Raising a lower bound with T1 and T2 operators, a few at a time: one B–C π bond and one C–H σ bond of the anion B1[CH-]C1

The anion C₂H₄B⁻ (SMILES B1[CH-]C1, with its heavy atoms numbered from the left). Bond lengths in Å: B–C2 1.40; C2–H5 1.09. We keep 4 electrons in 4 localized RHF/cc-pVDZ orbitals, and freeze the other 18. Filled in the mean field: 1 = σ(C2–H5), 2 = π(B–C2). Empty: 3 = π*(B–C2), 4 = σ*(C2–H5).

Let a_p and b_p remove an up and a down electron from orbital p, and E_pq = a_p†a_q + b_p†b_q. Then H = Σ h_pq E_pq + ½ Σ (pq|rs) (E_pq E_rs − δ_qr E_ps) is defined by these rounded integrals, with h_pq = h_qp and (pq|rs) = (qp|rs) = (rs|pq). Any others are set to zero. That can drop small repulsion integrals, apart from their mean field, which we add to h. With that and the rounding, this H is only a model of the active space. Energies are in millihartree.
h11 = −1862, h22 = −1230, h33 = −824, h44 = −981, h14 = −156, h23 = 270
(11|11) = 683, (11|22) = 374, (11|33) = 333, (11|44) = 643, (22|22) = 424, (22|33) = 401, (22|44) = 383, (33|33) = 440, (33|44) = 342, (44|44) = 657
(12|12) = 23, (13|13) = 21, (14|14) = 153, (23|23) = 102, (24|24) = 15, (34|34) = 16
(11|14) = 11, (11|23) = −120, (22|14) = 80, (22|23) = −52, (33|14) = 74, (33|23) = 6, (44|14) = 11, (44|23) = −120
(12|13) = −21, (12|24) = 16, (12|34) = −16, (13|24) = −15, (13|34) = 16, (14|23) = −37, (24|34) = −15

E₀ is the lowest energy of this finite-basis H for N↑ = 2 up and N↓ = 2 down electrons. Write u_p = a_p†a_p and d_p = b_p†b_p for the occupations. ⟨H⟩ is linear in the moments, the expectation values of normal-ordered products, which make up the reduced density matrices (RDMs). As H is real, we can take the state to be real, so that a product and its adjoint have the same moment. We also average every state over exchanging up and down, so that ⟨d1⟩ = ⟨u1⟩ and so on. Minimizing ⟨H⟩ over all values of the moments that meet a chosen set of necessary conditions is a semidefinite program, and gives a lower bound (the variational 2-RDM method, or bootstrap).

The N-representability conditions that we impose are:
- Sum rules: ⟨(N↑ − 2)X⟩ = ⟨(N↓ − 2)X⟩ = 0, where X is 1, a_p†a_q or b_p†b_q.
- Box bounds: a product of occupations has a moment between 0 and 1, and any other moment is within ±0.5.
- The square O†O has ⟨O†O⟩ ≥ 0 for every real combination O of the operators in a chosen basis, so that their moment matrix ⟨A†B⟩ is positive semidefinite. It has a block for each way of changing N↑ and N↓, up to exchanging them: a†a (with b†b and 1), a†b, aa, ba, a†a†, a†b†, a and a†. Complete blocks give the P (pair), Q (hole pair) and G (particle–hole) conditions.

For a cubic operator O, the three-body terms cancel in the anticommutator {O†, O} = O†O + OO†, which we take as its square. So ⟨{O†, O}⟩ ≥ 0 is one more condition on the same moments (Erdahl). Cubic operators in the basis get blocks of their own, with entries ⟨{A†, B}⟩. The blocks are a†aa (with b†ba) and b†aa, which if complete give the T2 condition, and aaa and baa, which give T1. As in the T2′ condition, block a†aa can also take linear operators L′ and L″, through ⟨(O + L′)†(O + L′) + (O + L″)(O + L″)†⟩ ≥ 0.

This H is small enough to diagonalize, so we do that first. To make a trial state, we take the main kets of the exact lowest state, and optimize and round their amplitudes. This trial state, which we don't normalize, gives an upper bound. In its kets, pq creates the singlet pair a_p†b_q† + a_q†b_p†, and pp creates a_p†b_p†.
ψ = 1000|11 22⟩ − 151|11 33⟩ − 84|22 44⟩ + 23|11 23⟩ − 19|12 34⟩ + 14|33 44⟩ − 10|22 33⟩ − 7|11 44⟩ + 7|14 23⟩ − 2|23 44⟩
Its energy is U ≈ −3658.373, and its correlation energy, counted from its first ket, is 31. The orbitals hold 1.98, 1.95, 0.05 and 0.02 electrons. By the gap we mean U minus the lower bound, and by a gain or loss a rise or fall of the lower bound. We also use E₀ to judge our progress and decide when to stop.

We start with every linear and quadratic operator in the basis. The bound is then −3659.692.

At each step we look for single operators or small groups that would rule out the current minimizer, and shortlist them, mainly by cheap estimates that use ψ. We try each candidate by solving again, and keep the one that raises the bound most per operator. Those that we show or work through are picked afterwards: the winner, and a sample that favours large gains and violations. Choices are made before rounding, and ties or very near ties are broken arbitrarily. Gains, losses and computed bounds follow from the rounded gaps, so a very small gain or loss shows as zero. Moments, matrix entries, weights and other diagnostics are each rounded from unrounded values, so they can disagree in the last digits, or show as zero when small. Numbers are computed in floating point unless they are called proved. Proved bounds are rounded outwards, and the windows between them come from the printed numbers, as do percentages. By the minimizer we mean the optimal moments, taken near their analytic centre if they aren't unique.

The dual solution is a certificate: it writes ⟨H⟩ as the bound plus nonnegative terms, such as weighted squares. A term's slack is its value in ψ, so the slacks add up to the gap and show where the bound, or ψ, falls short. In a tight certificate, an operator's square can therefore have a large weight only if the operator nearly annihilates ψ. A certificate's split into squares isn't unique, so squares that we quote in different places can come from different splits. If a square averages to −v at the minimizer, forcing it up to zero should raise the bound by about kv²/2, where k is its stiffness. A new operator often gains more than that, since it allows other squares too. One extra solve gives the stiffness of every square: 1/k = gᵀ(∇²Φ)⁻¹g, where g is the gradient of that average with respect to the independent moments, and Φ = −μ Σ log det is the interior-point solver's barrier, summed over the blocks and scalar inequalities, at the central path's point with μ = gap/200.

Step 1. The gap is 1.319. We try 22 candidates, and show 11.
Slack in each block or other part of the certificate, leaving out any that rounds to zero: box bounds 0.05, a†a 0.85, a†b 0.09, aa 0.04, ba 0.14, a†a† 0.04, a†b† 0.11.
(a) The minimizer has ⟨u2u3⟩ = 0 (0.0004 in ψ). For A = b2†a3a2 and B = b1†a4a2,
⟨{A†, A}⟩ = ⟨u2⟩ + ⟨u2u3⟩ − ⟨u2d2⟩ − ⟨u2d3⟩ = 0
⟨{A†, B}⟩ = −⟨a1†b3†b4a2⟩ = −0.0045, ⟨{B†, B}⟩ = ⟨u1⟩ − ⟨u1d2⟩ − ⟨u1d4⟩ + ⟨u2u4⟩ = 0.030
So O = A + 0.1B has ⟨{O†, O}⟩ = −0.00060, against 0.00013 in ψ.
Adding b1†a4a2 and b2†a3a2 would give the enlarged matrix the lowest eigenvalue −0.00067, whose eigenvector's square has stiffness 660000, which suggests a gain of 0.15. They gain 0.174, though neither helps alone.
(b) The minimizer has ⟨u1u4⟩ = 0 (0.0004 in ψ). For A = a2†a4a1 and B = b3†b4a4,
⟨{A†, A}⟩ = ⟨u2⟩ − ⟨u1u2⟩ + ⟨u1u4⟩ − ⟨u2u4⟩ = 0
⟨{A†, B}⟩ = −⟨a1†b3†b4a2⟩ = −0.0045, ⟨{B†, B}⟩ = ⟨u3⟩ − ⟨u3u4⟩ − ⟨u3d4⟩ + ⟨u4d4⟩ = 0.030
So O = A + 0.1B has ⟨{O†, O}⟩ = −0.00060, against 0.00027 in ψ.
Adding a2†a4a1 and b3†b4a4 would give eigenvalue −0.00067 and stiffness 1500000, so we expect 0.34. They gain 0.331, though neither helps alone.
(c) The minimizer has ⟨a1†a4†a3a2⟩ = 0 (0.00031 in ψ; coefficient −4 in ⟨H⟩, counting every term with this moment) and ⟨u1u4⟩ = 0 (0.0004 in ψ). For A = b1†a4a1, B = b1†a3a2 and C = b2†a3a1,
⟨{A†, A}⟩ = ⟨u1⟩ + ⟨u1u4⟩ − ⟨u1d1⟩ − ⟨u1d4⟩ = 0
⟨{A†, B}⟩ = ⟨a1†a4†a3a2⟩ = 0, ⟨{B†, B}⟩ = ⟨u1⟩ − ⟨u1d2⟩ − ⟨u1d3⟩ + ⟨u2u3⟩ = 0
⟨{A†, C}⟩ = −⟨a1†b3†b4a2⟩ = −0.0045, ⟨{B†, C}⟩ = −⟨a1†b1†b2a2⟩ = −0.0032, ⟨{C†, C}⟩ = ⟨u2⟩ + ⟨u1u3⟩ − ⟨u1d2⟩ − ⟨u2d3⟩ = 0.029
So O = A + 0.7B + 0.2C has ⟨{O†, O}⟩ = −0.0015, against 0.00007 in ψ.
Adding b1†a4a1, b1†a3a2 and b2†a3a1 would give eigenvalue −0.0010 and stiffness 2100000, so we expect 1.1. They gain 0.683, though none of them helps alone.
Gains from other candidates: a2†a4a1, b2†b1a4 and b3†b4a4 → 0.440; b1†a3a1, b1†a4a2 and b2†a3a2 → 0.424; b1†a4a1 and b2†a3a1 → 0.294; b1†a4a2, b2†a4a1 and b2†a3a2 → 0.671; b1a3a1 and b2a4a1 → 0.174; b1a3a1, b2a4a1 and b2a3a2 → 0.671; b1a4a1, b1a3a2 and b2a4a2 → 0.683; b1a3a2 and b2a4a2 → 0.294.
We keep b1†a4a1, b1†a3a2 and b2†a3a1. The new certificate has b2†a3a1 in the square of b1†a4a1 + 0.71 b1†a3a2 + 0.21 b2†a3a1, with weight 480.

Step 2. The gap is 0.636. We try 22 candidates, and show 11.
(a) The minimizer has ⟨u2u4⟩ = 0.0066 (0.0075 in ψ) and ⟨a1†a3†a4a2⟩ = 0.0067 (0.0059 in ψ; coefficient 84 in ⟨H⟩). For A = b2†a4a2 and B = b2†a3a1,
⟨{A†, A}⟩ = ⟨u2⟩ + ⟨u2u4⟩ − ⟨u2d2⟩ − ⟨u2d4⟩ = 0.00102
⟨{A†, B}⟩ = ⟨a1†a3†a4a2⟩ = 0.0067, ⟨{B†, B}⟩ = ⟨u2⟩ + ⟨u1u3⟩ − ⟨u1d2⟩ − ⟨u2d3⟩ = 0.028
So O = A − 0.2B has ⟨{O†, O}⟩ = −0.00054, against 0.00061 in ψ.
Adding b2†a4a2 would give eigenvalue −0.00090 and stiffness 250000, so we expect 0.10. It gains 0.152.
(b) The minimizer has ⟨u2u4⟩ = 0.0066 (0.0075 in ψ) and ⟨a1†a3†a4a2⟩ = 0.0067 (0.0059 in ψ; coefficient 84 in ⟨H⟩). For A = b2†a4a2, B = b3†a3a1 and C = b2†a3a1,
⟨{A†, A}⟩ = ⟨u2⟩ + ⟨u2u4⟩ − ⟨u2d2⟩ − ⟨u2d4⟩ = 0.0010
⟨{A†, B}⟩ = 0, ⟨{B†, B}⟩ = ⟨u3⟩ + ⟨u1u3⟩ − ⟨u1d3⟩ − ⟨u3d3⟩ = 0.0015
⟨{A†, C}⟩ = ⟨a1†a3†a4a2⟩ = 0.0067, ⟨{B†, C}⟩ = ⟨a2†a3⟩ − ⟨d1a2†a3⟩ − ⟨d3a2†a3⟩ = 0.0040, ⟨{C†, C}⟩ = ⟨u2⟩ + ⟨u1u3⟩ − ⟨u1d2⟩ − ⟨u2d3⟩ = 0.028
So O = A + 0.5B − 0.3C has ⟨{O†, O}⟩ = −0.0013, against 0.00028 in ψ.
Adding b2†a4a2 and b3†a3a1 would give eigenvalue −0.0013 and stiffness 290000, so we expect 0.25. They gain 0.232, and separately they gain 0.152 and 0.036.
Gains from other candidates: b3†b1a4 → 0.008; b1†a3a1 and b1†a4a2 → 0.154; b1†a3a1, b1†a4a2 and b2†a3a2 → 0.194; b3†a2a1 → 0.015; b3†a4a1 → 0.007; b3†a4a3 → 0.032; b1a3a1 and b1a4a2 → 0.154; b3a3a1 and b4a4a1 → 0.072; b3a3a1, b4a4a1 and b3a4a2 → 0.109.
We keep b2†a4a2, which takes two electrons from π(B–C2) and σ*(C2–H5) and puts one into π(B–C2).

Step 3. The gap is 0.484. We try 23 candidates, and show 9.
Terms with most slack, taking at most one from each block: the square of a1†a4 + b1†b4 + 0.94 u3 − 1.85 + … with weight 140 has 0.11; the square of b1†a4a1 + 0.42 b1†a3a2 + 0.24 b2†a3a1 − 0.22 b2†a4a2 with weight 603 has 0.08; the square of b3a2 + b2a3 − 0.82 b4a1 − 0.82 b1a4 + … with weight 36 has 0.07.
(a) The minimizer has ⟨u4⟩ = 0.00845 (0.00812 in ψ). For A = b4a4a1 and B = b3a3a1,
⟨{A†, A}⟩ = 1 − ⟨u1⟩ − 2⟨u4⟩ + ⟨u1u4⟩ + ⟨u1d4⟩ + ⟨u4d4⟩ = −0.00024
⟨{A†, B}⟩ = ⟨a3†b3†b4a4⟩ = 0.0028, ⟨{B†, B}⟩ = 1 − ⟨u1⟩ − 2⟨u3⟩ + ⟨u1u3⟩ + ⟨u1d3⟩ + ⟨u3d3⟩ = 0.028
So O = A − 0.1B has ⟨{O†, O}⟩ = −0.00052, against 0.000066 in ψ.
Adding b3a3a1 and b4a4a1 would give eigenvalue −0.00052 and stiffness 1400000, so we expect 0.19. They gain 0.083, and separately they gain 0.000 and 0.021.
(b) The minimizer has ⟨u2u4⟩ = 0.0067 (0.0075 in ψ) and ⟨a2†a3⟩ = 0.0205 (0.0190 in ψ; coefficient 1080 in ⟨H⟩). For A = b2†a4a2, B = b3†a3a1 and C = b2†a3a1,
⟨{A†, A}⟩ = ⟨u2⟩ + ⟨u2u4⟩ − ⟨u2d2⟩ − ⟨u2d4⟩ = 0.00183
⟨{A†, B}⟩ = 0, ⟨{B†, B}⟩ = ⟨u3⟩ + ⟨u1u3⟩ − ⟨u1d3⟩ − ⟨u3d3⟩ = 0.0020
⟨{A†, C}⟩ = ⟨a1†a3†a4a2⟩ = 0.0068, ⟨{B†, C}⟩ = ⟨a2†a3⟩ − ⟨d1a2†a3⟩ − ⟨d3a2†a3⟩ = 0.0042, ⟨{C†, C}⟩ = ⟨u2⟩ + ⟨u1u3⟩ − ⟨u1d2⟩ − ⟨u2d3⟩ = 0.0278
So O = A + 0.6B − 0.3C has ⟨{O†, O}⟩ = −0.00054, against 0.00027 in ψ.
Adding b3†a3a1 would give eigenvalue −0.00055 and stiffness 510000, so we expect 0.077. It gains 0.080.
(c) The minimizer has ⟨u3d4⟩ = 0.0023 (0.0012 in ψ) and ⟨u2u4⟩ = 0.0067 (0.0075 in ψ). For A = b2†a4a2, B = b3†a4a3 and C = b2†a3a1,
⟨{A†, A}⟩ = ⟨u2⟩ + ⟨u2u4⟩ − ⟨u2d2⟩ − ⟨u2d4⟩ = 0.00183
⟨{A†, B}⟩ = −⟨a2†b3†b2a3⟩ = −0.00107, ⟨{B†, B}⟩ = ⟨u3⟩ + ⟨u3u4⟩ − ⟨u3d3⟩ − ⟨u3d4⟩ = 0.00044
⟨{A†, C}⟩ = ⟨a1†a3†a4a2⟩ = 0.0068, ⟨{B†, C}⟩ = ⟨a1†b3†b2a4⟩ = −0.0020, ⟨{C†, C}⟩ = ⟨u2⟩ + ⟨u1u3⟩ − ⟨u1d2⟩ − ⟨u2d3⟩ = 0.028
So O = A + 0.9B − 0.2C has ⟨{O†, O}⟩ = −0.00062, against 0.00012 in ψ.
Adding b3†a4a3 would give eigenvalue −0.00055 and stiffness 700000, so we expect 0.11. It gains 0.109.
Gains from other candidates: b2†a2a1 → 0.008; b2†a4a1 → 0.002; b2†a4a3 → 0.062; b4†a4a1 → 0.024; b2a2a1 and b4a4a1 → 0.057; b4a4a1 and b3a4a2 → 0.060.
We keep b3†a4a3, which takes two electrons from π*(B–C2) and σ*(C2–H5) and puts one into π*(B–C2). The new certificate has b3†a4a3 in the square of b1†a3a2 − 0.26 b3†a4a3 − 0.25 b2†a4a2 + 0.15 b2†a3a1 + …, with weight 606, and its cross terms with b3†a4a3 supply −48 of the coefficient −148 of ⟨a1†b3†b2a4⟩ in ⟨H⟩.

Step 4. The gap is 0.375. We try 22 candidates, and show 8.
(a) The minimizer has ⟨u3d4⟩ = 0.0021 (0.0012 in ψ). For A = b4†a3a2,
⟨{A†, A}⟩ = ⟨u4⟩ + ⟨u2u3⟩ − ⟨u2d4⟩ − ⟨u3d4⟩ = −0.00021
So O = A has ⟨{O†, O}⟩ = −0.00021, against 0.00014 in ψ.
Adding b4†a3a2 would give eigenvalue −0.00036 and stiffness 510000, so we expect 0.033. It gains 0.042.
(b) The minimizer has ⟨u2u4⟩ = 0.0069 (0.0075 in ψ) and ⟨a1†a3†a4a2⟩ = 0.0069 (0.0059 in ψ; coefficient 84 in ⟨H⟩). For A = b2†a4a2, B = b2†a3a1 and C = b2†a4a3,
⟨{A†, A}⟩ = ⟨u2⟩ + ⟨u2u4⟩ − ⟨u2d2⟩ − ⟨u2d4⟩ = 0.00191
⟨{A†, B}⟩ = ⟨a1†a3†a4a2⟩ = 0.00688, ⟨{B†, B}⟩ = ⟨u2⟩ + ⟨u1u3⟩ − ⟨u1d2⟩ − ⟨u2d3⟩ = 0.0283
⟨{A†, C}⟩ = −⟨d2a2†a3⟩ + ⟨u4a2†a3⟩ = −0.024, ⟨{B†, C}⟩ = −⟨u3a1†a4⟩ + ⟨d2a1†a4⟩ = 0.002, ⟨{C†, C}⟩ = ⟨u2⟩ − ⟨u2d3⟩ − ⟨u2d4⟩ + ⟨u3u4⟩ = 0.97
So O = A − 0.24B + 0.02C has ⟨{O†, O}⟩ = −0.00035, against 0.00015 in ψ.
Adding b2†a4a3 would give eigenvalue −0.00049 and stiffness 510000, so we expect 0.061. It gains 0.042.
Gains from other candidates: a2†a4a1, a3†a4a1 and b2†b4a1 → 0.012; b2†a2a1 → 0.008; b3†a2a1 → 0.031; b3†a3a1 → 0.033; b3†a3a1, b3†a4a2 and b4†a4a1 → 0.049; b2a2a1 and b4a4a1 → 0.037.
We keep b4†a3a2, which takes two electrons from π(B–C2) and π*(B–C2) and puts one into σ*(C2–H5). Since b4†a3a2 takes an electron from the nearly empty π*(B–C2), and its adjoint takes an electron from the nearly empty σ*(C2–H5), both nearly annihilate ψ, and its square averages to only 0.0001 there. The new certificate has b4†a3a2 in the square of b1†a3a2 − 0.59 b1†a4a1 − 0.54 b4†a3a2 + 0.1 b2†a4a2 + …, with weight 533, and its cross terms with b4†a3a2 supply −572 of the coefficient −624 of ⟨a1†a4⟩ in ⟨H⟩.

Step 5. The gap is 0.333. We try 22 candidates, and show 9.
Terms with most slack: the square of a2†a3 + b2†b3 − 0.79 a1†a4 − 1.17 + … with weight 141 has 0.07; the square of b1†a4a1 + 0.24 b1†a3a2 + 0.21 b2†a3a1 − 0.2 b2†a4a2 + … with weight 684 has 0.06; the square of a1†b4† − a4†b1† − 0.64 a2†b3† + 0.64 a3†b2† with weight 83 has 0.035.
(a) The minimizer has ⟨u3d4⟩ = 0.0019 (0.0012 in ψ). For A = b4†a3a2, B = b3†a4a3 and C = b3†a4a2,
⟨{A†, A}⟩ = ⟨u4⟩ + ⟨u2u3⟩ − ⟨u2d4⟩ − ⟨u3d4⟩ = 0.00001
⟨{A†, B}⟩ = ⟨a2†b3†b4a4⟩ = −0.00004, ⟨{B†, B}⟩ = ⟨u3⟩ + ⟨u3u4⟩ − ⟨u3d3⟩ − ⟨u3d4⟩ = 0.0006
⟨{A†, C}⟩ = −⟨a3†b3†b4a4⟩ = −0.0022, ⟨{B†, C}⟩ = ⟨u4a2†a3⟩ − ⟨d3a2†a3⟩ = 0.0039, ⟨{C†, C}⟩ = ⟨u3⟩ + ⟨u2u4⟩ − ⟨u2d3⟩ − ⟨u3d4⟩ = 0.028
So O = A − 0.7B + 0.2C has ⟨{O†, O}⟩ = −0.00049, against 0.00012 in ψ.
Adding b3†a4a2 would give eigenvalue −0.00057 and stiffness 470000, so we expect 0.076. It gains 0.068.
(b) The minimizer has ⟨u3d4⟩ = 0.0019 (0.0012 in ψ) and ⟨a1†a3†a4a2⟩ = 0.0067 (0.0059 in ψ; coefficient 84 in ⟨H⟩). For A = b4†a3a2, B = b2†a4a2, C = b3†a3a1 and D = b2†a3a1,
⟨{A†, A}⟩ = ⟨u4⟩ + ⟨u2u3⟩ − ⟨u2d4⟩ − ⟨u3d4⟩ = 0.00001
⟨{A†, B}⟩ = −⟨a2†b3†b4a4⟩ = 0.00004, ⟨{B†, B}⟩ = ⟨u2⟩ + ⟨u2u4⟩ − ⟨u2d2⟩ − ⟨u2d4⟩ = 0.00195
⟨{A†, C}⟩ = −⟨a1†b4†b3a2⟩ = −0.00055, ⟨{B†, C}⟩ = 0, ⟨{C†, C}⟩ = ⟨u3⟩ + ⟨u1u3⟩ − ⟨u1d3⟩ − ⟨u3d3⟩ = 0.0020
⟨{A†, D}⟩ = −⟨a1†b4†b2a2⟩ = 0, ⟨{B†, D}⟩ = ⟨a1†a3†a4a2⟩ = 0.0067, ⟨{C†, D}⟩ = ⟨a2†a3⟩ − ⟨d1a2†a3⟩ − ⟨d3a2†a3⟩ = 0.0040, ⟨{D†, D}⟩ = ⟨u2⟩ + ⟨u1u3⟩ − ⟨u1d2⟩ − ⟨u2d3⟩ = 0.0283
So O = A + 0.8B + 0.7C − 0.3D has ⟨{O†, O}⟩ = −0.00082, against 0.00017 in ψ.
Adding b3†a3a1 would give eigenvalue −0.00053 and stiffness 330000, so we expect 0.046. It gains 0.042.
Gains from other candidates: a2†a4a1, a3†a4a1 and b2†b4a1 → 0.011; b2†a2a1 → 0.010; b3†a2a1 → 0.032; b4†a4a1 → 0.041; b3a3a1 and b4a4a1 → 0.021; b4a4a1 and b3a4a2 → 0.015; b1a4a3 → 0.001.
We keep b3†a4a2, which takes two electrons from π(B–C2) and σ*(C2–H5) and puts one into π*(B–C2).

Step 6. The gap is 0.265. We try 22 candidates, and show 9.
Slack by part: a†a 0.119, a†b 0.027, ba 0.024, a†b† 0.024, b†aa 0.071.
(a) The minimizer has ⟨u2u4⟩ = 0.0071 (0.0075 in ψ) and ⟨a1†a3†a4a2⟩ = 0.0064 (0.0059 in ψ; coefficient 84 in ⟨H⟩). For A = b2†a4a2, B = b2†a3a1, C = b3†a4a2 and D = b3†a2a1,
⟨{A†, A}⟩ = ⟨u2⟩ + ⟨u2u4⟩ − ⟨u2d2⟩ − ⟨u2d4⟩ = 0.00197
⟨{A†, B}⟩ = ⟨a1†a3†a4a2⟩ = 0.00637, ⟨{B†, B}⟩ = ⟨u2⟩ + ⟨u1u3⟩ − ⟨u1d2⟩ − ⟨u2d3⟩ = 0.02848
⟨{A†, C}⟩ = ⟨a2†a3⟩ − ⟨d2a2†a3⟩ − ⟨d4a2†a3⟩ = −0.00387, ⟨{B†, C}⟩ = 0, ⟨{C†, C}⟩ = ⟨u3⟩ + ⟨u2u4⟩ − ⟨u2d3⟩ − ⟨u3d4⟩ = 0.0285
⟨{A†, D}⟩ = ⟨a1†b2†b3a4⟩ = 0.0275, ⟨{B†, D}⟩ = −⟨a2†b2†b3a3⟩ = 0.1483, ⟨{C†, D}⟩ = −⟨u2a1†a4⟩ + ⟨d3a1†a4⟩ = −0.002, ⟨{D†, D}⟩ = ⟨u3⟩ + ⟨u1u2⟩ − ⟨u1d3⟩ − ⟨u2d3⟩ = 0.97
So O = A − 0.4B + 0.14C + 0.03D has ⟨{O†, O}⟩ = −0.00015, against 0.00016 in ψ.
Adding b3†a2a1 would give eigenvalue −0.00020 and stiffness 1500000, so we expect 0.030. It gains 0.046.
(b) The minimizer has ⟨a1†b3†b4a3⟩ = 0.00019 (0.00046 in ψ; coefficient 64 in ⟨H⟩) and ⟨u3d4⟩ = 0.0016 (0.0012 in ψ). For A = b4†a4a1, B = b3†a4a3 and C = b3†a4a2,
⟨{A†, A}⟩ = ⟨u4⟩ + ⟨u1u4⟩ − ⟨u1d4⟩ − ⟨u4d4⟩ = 0.00066
⟨{A†, B}⟩ = −⟨a1†b3†b4a3⟩ = −0.00019, ⟨{B†, B}⟩ = ⟨u3⟩ + ⟨u3u4⟩ − ⟨u3d3⟩ − ⟨u3d4⟩ = 0.00063
⟨{A†, C}⟩ = −⟨a1†b3†b4a2⟩ = −0.0042, ⟨{B†, C}⟩ = ⟨u4a2†a3⟩ − ⟨d3a2†a3⟩ = 0.0038, ⟨{C†, C}⟩ = ⟨u3⟩ + ⟨u2u4⟩ − ⟨u2d3⟩ − ⟨u3d4⟩ = 0.0285
So O = A − 0.9B + 0.3C has ⟨{O†, O}⟩ = −0.00049, against 0.00013 in ψ.
Adding b4†a4a1 would give eigenvalue −0.00034 and stiffness 380000, so we expect 0.022. It gains 0.018.
Gains from other candidates: b1†a2a1 → 0.002; b2†a4a3 → 0.011; b3†a3a1 → 0.020; b4a2a1, b4a3a1 and b2a4a1 → 0.026; b4a2a1 and b2a4a1 → 0.025; b4a3a1 and b1a4a3 → 0.017; b3a3a2 and b1a4a3 → 0.014.
We keep b3†a2a1, which takes two electrons from σ(C2–H5) and π(B–C2) and puts one into π*(B–C2). To see why b2†a3a1 and b3†a2a1 go together, note that b2†a3a1|11 33⟩ = −b3†a2a1|11 22⟩. These kets have amplitudes −151 and 1000 in ψ, so they cancel in b2†a3a1 − 0.15 b3†a2a1. Its square averages to 0.0065 in ψ, against 0.029 for b2†a3a1 alone. The new certificate has b3†a2a1 in the square of b1†a4a1 − 0.36 b2†a4a2 + 0.31 b2†a3a1 − 0.019 b3†a2a1 + …, with weight 503.

Step 7. The gap is 0.219. We try 22 candidates, and show 10.
(a) The minimizer has ⟨u1d3⟩ = 0.02317 (0.02297 in ψ) and ⟨a1†b1†b3a2⟩ = 0.00045 (0.00024 in ψ; coefficient −84 in ⟨H⟩). For A = b1†a3a2, B = b3†a3a1 and C = b3†a4a2,
⟨{A†, A}⟩ = ⟨u1⟩ − ⟨u1d2⟩ − ⟨u1d3⟩ + ⟨u2u3⟩ = 0.00019
⟨{A†, B}⟩ = −⟨a1†b1†b3a2⟩ = −0.00045, ⟨{B†, B}⟩ = ⟨u3⟩ + ⟨u1u3⟩ − ⟨u1d3⟩ − ⟨u3d3⟩ = 0.00196
⟨{A†, C}⟩ = −⟨a1†b4†b3a3⟩ = 0.00016, ⟨{B†, C}⟩ = ⟨a1†a3†a4a2⟩ = 0.0062, ⟨{C†, C}⟩ = ⟨u3⟩ + ⟨u2u4⟩ − ⟨u2d3⟩ − ⟨u3d4⟩ = 0.029
So O = A + 0.6B − 0.14C has ⟨{O†, O}⟩ = −0.00016, against 0.000090 in ψ.
Adding b3†a3a1 would give eigenvalue −0.00023 and stiffness 680000, so we expect 0.018. It gains 0.034.
(b) The minimizer has ⟨a1†b1†b3a2⟩ = 0.00045 (0.00024 in ψ; coefficient −84 in ⟨H⟩) and ⟨u1d3⟩ = 0.02317 (0.02297 in ψ). For A = b1†a3a2 and B = b2†a2a1,
⟨{A†, A}⟩ = ⟨u1⟩ − ⟨u1d2⟩ − ⟨u1d3⟩ + ⟨u2u3⟩ = 0.00019
⟨{A†, B}⟩ = ⟨a1†b1†b3a2⟩ = 0.00045, ⟨{B†, B}⟩ = ⟨u2⟩ + ⟨u1u2⟩ − ⟨u1d2⟩ − ⟨u2d2⟩ = 0.00067
So O = A − 0.6B has ⟨{O†, O}⟩ = −0.00011, against 0.000081 in ψ.
Adding b2†a2a1 would give eigenvalue −0.00019 and stiffness 580000, so we expect 0.010. It gains 0.016.
(c) The minimizer has ⟨a2†b4†b2a4⟩ = −0.00046 (−0.00026 in ψ; coefficient 30 in ⟨H⟩). For A = b4a2a1, B = b2a4a1 and C = b3a3a2,
⟨{A†, A}⟩ = 1 − ⟨u1⟩ − ⟨u2⟩ − ⟨u4⟩ + ⟨u1u2⟩ + ⟨u1d4⟩ + ⟨u2d4⟩ = −0.00007
⟨{A†, B}⟩ = ⟨a2†b4†b2a4⟩ = −0.00046, ⟨{B†, B}⟩ = 1 − ⟨u1⟩ − ⟨u2⟩ − ⟨u4⟩ + ⟨u1u4⟩ + ⟨u1d2⟩ + ⟨u2d4⟩ = 0.0006
⟨{A†, C}⟩ = −⟨a1†b4†b3a3⟩ = 0.00016, ⟨{B†, C}⟩ = 0, ⟨{C†, C}⟩ = 1 − ⟨u2⟩ − 2⟨u3⟩ + ⟨u2u3⟩ + ⟨u2d3⟩ + ⟨u3d3⟩ = 0.0002
So O = A + 0.5B − 0.3C has ⟨{O†, O}⟩ = −0.00046, against 0.000025 in ψ.
Adding b4a2a1, b2a4a1 and b3a3a2 would give eigenvalue −0.00034 and stiffness 470000, so we expect 0.027. They gain 0.036, and separately they gain 0.003, 0.000 and 0.000.
Gains from other candidates: b1†a2a1 → 0.003; b2†a4a3 → 0.025; b1a2a1 and b1a4a3 → 0.013; b4a2a1 → 0.003; b4a2a1 and b1a4a2 → 0.016; b4a2a1 and b4a4a3 → 0.008; b3a3a2 and b1a4a3 → 0.031.
We keep b3†a3a1, which takes two electrons from σ(C2–H5) and π*(B–C2) and puts one into π*(B–C2).

Step 8. The gap is 0.185. We try 22 candidates, and show 7.
Slack by part: a†a 0.129, a†b 0.012, ba 0.024, a†b† 0.008, b†aa 0.012.
(a) For A = b1a4a3 and B = b3a3a2,
⟨{A†, A}⟩ = 1 − ⟨u1⟩ − ⟨u3⟩ − ⟨u4⟩ + ⟨u1d3⟩ + ⟨u1d4⟩ + ⟨u3u4⟩ = −0.00003
⟨{A†, B}⟩ = −⟨a1†b4†b2a3⟩ = −0.00017, ⟨{B†, B}⟩ = 1 − ⟨u2⟩ − 2⟨u3⟩ + ⟨u2u3⟩ + ⟨u2d3⟩ + ⟨u3d3⟩ = 0.00013
So O = A + 0.6B has ⟨{O†, O}⟩ = −0.00019, against 0.000009 in ψ.
Adding b3a3a2 and b1a4a3 would give eigenvalue −0.00014 and stiffness 4200000, so we expect 0.041. They gain 0.045, and separately they gain 0.000 and 0.002.
(b) The minimizer has ⟨u4d4⟩ = 0.00731 (0.00707 in ψ). For A = b4†a4a3,
⟨{A†, A}⟩ = ⟨u4⟩ + ⟨u3u4⟩ − ⟨u3d4⟩ − ⟨u4d4⟩ = −0.00008
So O = A has ⟨{O†, O}⟩ = −0.000080, against 0.000095 in ψ.
Adding b4†a4a3 would give eigenvalue −0.000085 and stiffness 4100000, so we expect 0.015. It gains 0.013.
Gains from other candidates: b2†a3a2, b3†a3a2 and b4†a4a3 → 0.049; b2†a3a2 and b4†a4a3 → 0.042; b2†a4a3 → 0.021; b4a2a1, b4a3a1 and b2a4a1 → 0.045; b4a2a1 and b2a4a1 → 0.042.
We keep b3a3a2 and b1a4a3. Since b3a3a2 takes an electron from the nearly empty π*(B–C2), and its adjoint puts an electron into the nearly full π(B–C2), both nearly annihilate ψ, and its square averages to only 0.0001 there. The new certificate has b3a3a2 in the square of b1a4a3 + 0.76 b3a3a2, with weight 308.

Step 9. The gap is 0.140. We try 23 candidates, and show 7.
(a) The minimizer has ⟨d1a2†a3⟩ = 0.0196 (0.0189 in ψ; coefficient −480 in ⟨H⟩) and ⟨a2†b4†b3a4⟩ = 0.00021 (0.00000 in ψ; coefficient −60 in ⟨H⟩). For A = b4a2a1, B = b2a4a1 and C = b3a4a1,
⟨{A†, A}⟩ = 1 − ⟨u1⟩ − ⟨u2⟩ − ⟨u4⟩ + ⟨u1u2⟩ + ⟨u1d4⟩ + ⟨u2d4⟩ = 0.00010
⟨{A†, B}⟩ = ⟨a2†b4†b2a4⟩ = −0.00034, ⟨{B†, B}⟩ = 1 − ⟨u1⟩ − ⟨u2⟩ − ⟨u4⟩ + ⟨u1u4⟩ + ⟨u1d2⟩ + ⟨u2d4⟩ = 0.0007
⟨{A†, C}⟩ = ⟨a2†b4†b3a4⟩ = 0.00021, ⟨{B†, C}⟩ = −⟨a2†a3⟩ + ⟨d1a2†a3⟩ + ⟨d4a2†a3⟩ = 0.00021, ⟨{C†, C}⟩ = 1 − ⟨u1⟩ − ⟨u3⟩ − ⟨u4⟩ + ⟨u1u4⟩ + ⟨u1d3⟩ + ⟨u3d4⟩ = 0.0007
So O = A + 0.5B − 0.4C has ⟨{O†, O}⟩ = −0.00021, against 0.00012 in ψ.
Adding b4a2a1, b2a4a1 and b3a4a1 would give eigenvalue −0.00020 and stiffness 630000, so we expect 0.013. They gain 0.032, and separately they gain 0.001, 0.000 and 0.000.
(b) The minimizer has ⟨a2†a3⟩ = 0.0196 (0.0190 in ψ; coefficient 1080 in ⟨H⟩) and ⟨d3a2†a3⟩ = −0.00367 (−0.00339 in ψ; coefficient 24 in ⟨H⟩). For A = b3a3a2, B = b2a3a2, C = b4a2a1 and D = b3a4a1,
⟨{A†, A}⟩ = 1 − ⟨u2⟩ − 2⟨u3⟩ + ⟨u2u3⟩ + ⟨u2d3⟩ + ⟨u3d3⟩ = 0.00019
⟨{A†, B}⟩ = −⟨a2†a3⟩ + ⟨d2a2†a3⟩ + ⟨d3a2†a3⟩ = −0.00021, ⟨{B†, B}⟩ = 1 − 2⟨u2⟩ − ⟨u3⟩ + ⟨u2u3⟩ + ⟨u2d2⟩ + ⟨u2d3⟩ = 0.00019
⟨{A†, C}⟩ = −⟨a1†b4†b3a3⟩ = 0.00007, ⟨{B†, C}⟩ = −⟨a1†b4†b2a3⟩ = −0.00014, ⟨{C†, C}⟩ = 1 − ⟨u1⟩ − ⟨u2⟩ − ⟨u4⟩ + ⟨u1u2⟩ + ⟨u1d4⟩ + ⟨u2d4⟩ = 0.00010
⟨{A†, D}⟩ = ⟨a1†a4†a3a2⟩ = 0.00034, ⟨{B†, D}⟩ = 0, ⟨{C†, D}⟩ = ⟨a2†b4†b3a4⟩ = 0.00021, ⟨{D†, D}⟩ = 1 − ⟨u1⟩ − ⟨u3⟩ − ⟨u4⟩ + ⟨u1u4⟩ + ⟨u1d3⟩ + ⟨u3d4⟩ = 0.00067
So O = A + 0.9B + 0.7C − 0.6D has ⟨{O†, O}⟩ = −0.00041, against 0.000039 in ψ.
Adding b4a2a1, b3a4a1 and b2a3a2 would give eigenvalue −0.00016 and stiffness 1300000, so we expect 0.017. They gain 0.038, and separately they gain 0.001, 0.000 and 0.008.
Gains from other candidates: b2†a3a2, b3†a3a2 and b4†a4a3 → 0.011; b4a2a1 → 0.001; b3a4a1 and b2a3a2 → 0.030; b3a4a1, b2a3a2 and b1a4a2 → 0.034; b2a3a2 → 0.008.
We keep b3a4a1 and b2a3a2. The new certificate has b3a4a1 in the square of b3a3a2 − 0.65 b3a4a1 − 0.44 b1a4a3 + 0.32 b2a3a2, with weight 374.

Step 10. The gap is 0.110. We try 22 candidates, and show 8.
add | lowest eigenvector of the enlarged matrix | eigenvalue −v | eigenvector's square in ψ | k | kv²/2 | gain
b2†a2a1 | 0.7 b2†a2a1 − 0.5 b3†a3a1 + 0.4 b2†a4a2 + 0.2 b3†a4a2 + … | −0.000089 | 0.0000051 | 3300000 | 0.013 | 0.012
b2†a3a2, b3†a3a2, b4†a4a3 | 0.9 b4†a4a3 + 0.4 b2†a3a2 − 0.2 b3†a3a2 | −0.000077 | 0.000028 | 1200000 | 0.004 | 0.005
b2†a4a3 | 0.7 b3†a4a3 − 0.6 b2†a4a2 − 0.3 b3†a3a1 − 0.03 b2†a4a3 + … | −0.000073 | 0.0000044 | 4700000 | 0.013 | 0.010
b4†a4a1 | 0.7 b4†a4a1 + 0.6 b3†a3a1 + 0.3 b1†a4a1 − 0.3 b2†a4a2 + … | −0.000040 | 0.0000011 | 1400000 | 0.001 | 0.005
b4a2a1 | 0.6 b4a2a1 − 0.4 b1a4a3 + 0.4 b2a3a2 − 0.4 b3a4a1 + … | −0.000057 | 0.000010 | 2400000 | 0.004 | 0.008
b1a3a1 | 0.7 b2a3a2 + 0.5 b3a3a2 − 0.4 b1a4a3 − 0.06 b1a3a1 + … | −0.000049 | 0.0000032 | 7700000 | 0.009 | 0.013
b1a4a2 | 0.7 b2a3a2 + 0.6 b3a3a2 − 0.4 b3a4a1 − 0.2 b1a4a2 + … | −0.000025 | 0.0000037 | 5800000 | 0.002 | 0.004
b4a4a3 | 0.8 b1a4a3 + 0.5 b3a4a1 − 0.3 b3a3a2 + 0.004 b4a4a3 + … | −0.000012 | 0.000012 | 49000000 | 0.004 | 0.005
We keep b1a3a1, which takes three electrons from σ(C2–H5) and π*(B–C2). The new certificate has b1a3a1 in the square of b3a3a2 − 0.54 b3a4a1 + 0.46 b2a3a2 − 0.04 b1a3a1 + …, with weight 384, and its cross terms with b1a3a1 supply −28 of the coefficient −84 of ⟨a1†b1†b3a2⟩ in ⟨H⟩.

Step 11. The gap is 0.097. We try 15 candidates, and show 7.
Terms with most slack: the square of a1†a4 + b1†b4 − 0.22 a2†a3 − 0.22 b2†b3 + … with weight 382 has 0.035; the square of a2†b3 + 0.39 a1†b1 + 0.38 a2†b2 − 0.15 a3†b2 + … with weight 187 has 0.009.
add | eigenvector | −v | in ψ | k | kv²/2 | gain
b2†a2a1 | 0.7 b2†a2a1 − 0.5 b3†a3a1 + 0.4 b2†a4a2 + 0.2 b3†a4a2 + … | −0.000090 | 0.0000060 | 4500000 | 0.018 | 0.013
b2†a4a3 | 0.7 b3†a4a3 − 0.6 b2†a4a2 − 0.3 b3†a3a1 − 0.04 b2†a4a3 + … | −0.000086 | 0.0000055 | 4900000 | 0.018 | 0.011
b4†a4a1 | 0.7 b4†a4a1 + 0.5 b3†a3a1 + 0.3 b1†a4a1 − 0.3 b2†a4a2 + … | −0.000017 | 0.0000011 | 1900000 | <0.001 | 0.002
b4a2a1 | 0.8 b4a2a1 − 0.5 b1a4a3 − 0.3 b3a4a1 − 0.2 b3a3a2 + … | −0.000043 | 0.000019 | 2000000 | 0.002 | 0.003
b4a2a1, b2a4a1 | 0.8 b4a2a1 + 0.5 b2a4a1 − 0.2 b1a4a3 − 0.2 b3a4a1 + … | −0.000084 | 0.000016 | 1200000 | 0.004 | 0.006
b4a2a1, b2a4a1, b4a4a2 | 0.8 b4a2a1 + 0.5 b2a4a1 − 0.4 b3a4a1 − 0.1 b3a3a2 + … | −0.00010 | 0.000016 | 800000 | 0.004 | 0.008
b4a3a1 | 0.8 b1a4a3 − 0.4 b3a3a2 + 0.4 b4a3a1 − 0.09 b2a3a2 + … | −0.0000031 | 0.0000012 | 18000000 | <0.001 | 0.000
We keep b2†a2a1, which takes two electrons from σ(C2–H5) and π(B–C2) and puts one into π(B–C2). Note that b2†a2a1|11 23⟩ = −b3†a2a1|11 22⟩. These kets have amplitudes 23 and 1000 in ψ, so they cancel in b2†a2a1 + 0.023 b3†a2a1. Its square averages to 0.00010 in ψ, against 0.00061 for b2†a2a1 alone. The new certificate has b2†a2a1 in the square of b2†a2a1 − 0.9 b4†a3a2 + 0.8 b1†a3a2 − 0.51 b3†a3a1 + 0.03 b3†a2a1 + …, with weight 177, and its cross terms with b2†a2a1 supply 179 of the coefficient 204 of ⟨a2†b3†b2a3⟩ in ⟨H⟩.

With 15 operators added, the bound is −3658.457 and the gap is 0.084. We stop here, because little is left to gain in this way.

To judge what completing one block would gain, we can add up kv²/2 over the negative eigenvectors that it would have at the last minimizer:
block | lowest eigenvalue | Σ kv²/2 | gain
a†aa | −0.00022 | 0.054 | 0.062
b†aa | −0.00011 | 0.010 | 0.031
aaa | 0 | 0 | 0.000
baa | −0.00011 | 0.010 | 0.031
Completing every cubic block would leave a gap of 0.022.

The sum-of-squares certificate for the conditions that we chose, rounded to rational numbers and verified in exact arithmetic, proves E₀ ≥ −3658.457. These are some of its main squares:
weight | operator | slack
729 | a1†a4 + 0.23 b1†b4 − 0.11 a2†a3 + 0.09 b4†b1 + … | 0.025
692 | b1†b4 − 0.09 b2†b3 + 0.09 a4†a1 − 0.06 a2†a3 + … | 0.018
271 | b3a3 + 0.15 b2a2 + 0.06 b3a2 + 0.06 b2a3 + … | 0.005
749 | b1†a3a2 + 0.21 b3†a4a3 + 0.2 b3†a3a1 + 0.19 b2†a2a1 + … | 0.0002
661 | b1†a4a1 + 0.23 b2†a3a1 − 0.14 b4†a3a2 − 0.04 b3†a3a1 + … | 0.001
177 | b3†a3a1 − 0.87 b2†a4a2 − 0.67 b2†a2a1 − 0.34 b3†a4a2 + … | 0.001
Note that b3a3|11 33⟩ = b2a2|11 22⟩. These kets have amplitudes −151 and 1000 in ψ, so they cancel in b3a3 + 0.15 b2a2. Its square averages to 0.00010 in ψ, against 0.022 for b3a3 alone.

With the trial state, we have proved −3658.457 ≤ E₀ ≤ −3658.372, a window of 0.085, or 0.27% of ψ's correlation energy. Our earlier diagonalization gave E₀ ≈ −3658.389, so the lower bound is off by 0.068 and the upper by 0.017.